Is there a gap in a weighted Motzkin chain?

Each site of an infinite chain has the states |0⟩, |u⟩, |d⟩, and H = Σhᵢ, where hᵢ acts on 2 consecutive sites as P₁ + P₂ + P₃, with orthogonal projectors on
P₁: |0u⟩ − 2|u0⟩
P₂: |d0⟩ − 2|0d⟩
P₃: |00⟩ − 4|ud⟩
Bound Δ, the infimum of the positive spectrum over all finite defects and domain walls between zero-energy states.

All bounds are rounded outwards (lower ones down, upper ones up). The percentage width comes from the printed bounds, as does the percentage after “at least”, which is rounded down.

The moves conserve the count N(u) − N(d). Up to period 3, the repeating patterns on which no term acts are u and d.

Upper bounds. H maps a finite defect in such patterns only to other shapes and positions of it, and any positive level among these is at least Δ (z is the Bloch phase per step, tried at ±1). A search of hundreds of defects for low levels gave this example:
- …uuu 0 uuu… only hops, in steps of 1. On it 5H = 5 − 2z − 2z⁻¹. At z = 1 this is 1/5.

On 3 sites, h₁+h₂ splits the strings on which it acts into connected classes:
000 0ud u0d ud0: [[10,−20,0,−20], [−20,97,−34,0], [0,−34,136,−34], [−20,0,−34,97]]/85, eigenvalues 0, 73/85, 97/85, 2
00u 0u0 u00 uud udu (and 1 more with this spectrum): [[22,−34,0,0,−20], [−34,85,−34,0,0], [0,−34,73,−20,0], [0,0,−20,80,0], [−20,0,0,0,80]]/85, characteristic polynomial x(7225x⁴ − 28900x³ + 41769x² − 25738x + 5648), eigenvalues 0, 0.535, 0.949, 1.05, 1.47
0uu u0u uu0 (and 1 more with this spectrum): [[1,−2,0], [−2,5,−2], [0,−2,4]]/5, eigenvalues 0, 3/5, 7/5
0du d0u du0: [[4,−2,0], [−2,2,−2], [0,−2,4]]/5, eigenvalues 0, 4/5, 6/5

A short certificate, checked exactly, is M = {h₁,h₂} + ΣᵢΣ_P aᵢ(P) Pᵢ ≥ 0, where h = ΣP:
projector | a₁, a₂ | 1 − Σa
P₁ | 0.5, 0.43 | 0.07
P₂ | 0.4, 0.53 | 0.07
P₃ | 0.47, 0.46 | 0.07
The anticommutators have total weight 1 at distance 1, as in H², and farther terms commute and have products ≥ 0. So the translates of M add up to at most H² − 0.07H, and Δ ≥ 0.07.

Lower bounds. Let εₘ be the least nonzero level of m consecutive terms with open ends. Terms more than 1 apart commute, so their products are ≥ 0, and ‖h‖ ≤ 1. Squaring the block and adding its translates, as Knabe did, then gives Δ ≥ (mεₘ − 1)/(m − 1). Gosset and Mozgunov's weights j(m + 1 − j) on the terms give (28/27)(ε₆ − 3/28) at m = 6. More flexibly, a semidefinite program makes Σᵢⱼhᵢhⱼ/(m − |i − j|) − γΣhᵢ/m + Y⊗1 − 1⊗Y ≥ 0 on the block, where Y acts on the excited states of m − 1 terms, within each class of strings that they connect. Over all translates Y cancels and only distant products are missing, so H² ≥ γH and Δ ≥ γ.
m | largest matrix | εₘ ≥ | in the class of | Knabe | Gosset–Mozgunov | unknowns in Y | γ | seconds
2 | 5 | 0.5349 | 00u | 0.0698 | 0.0698 | 3 | 0.0730 | 0.03
3 | 12 | 0.3767 | 000u | 0.0650 | 0.106 | 35 | 0.152 | 0.05
4 | 30 | 0.3030 | 0000u | 0.0706 | 0.122 | 300 | 0.167 | 0.2
5 | 76 | 0.2629 | 00000u | 0.0786 | 0.131 | 2394 | 0.170 | 4
6 | 196 | 0.2389 | 000000u | 0.0866 | 0.136 | – | not run | 0.2

What mattered at m = 4. Each version of that inequality is limited by a worst block state (uncertified), whose products at distance 0, 1, … add up to about the best γ, in units of its energy. With Y = 0 it has 14, 36, 36, 14% of its energy on successive terms (averaged over degenerate states), whereas Y forces equal shares.
version | % of its energy in the leading parts of h | products by distance | γ
Y = 0 | P₁: 46, P₂: 46, P₃: 8 | 1.0000, −0.9339, 0.0083, 0.0003 | 0.0746
no products beyond distance 1 | P₁: 46, P₂: 46, P₃: 8 | 1.000, −0.854 | 0.146
full | P₁: 46, P₂: 46, P₃: 8 | 1.000, −0.839, 0.006, 0.0001 | 0.167

So 0.170 ≤ Δ ≤ 1/5, a width of 15% of the upper bound. The level ε₆ exceeds Δ by at least 19%.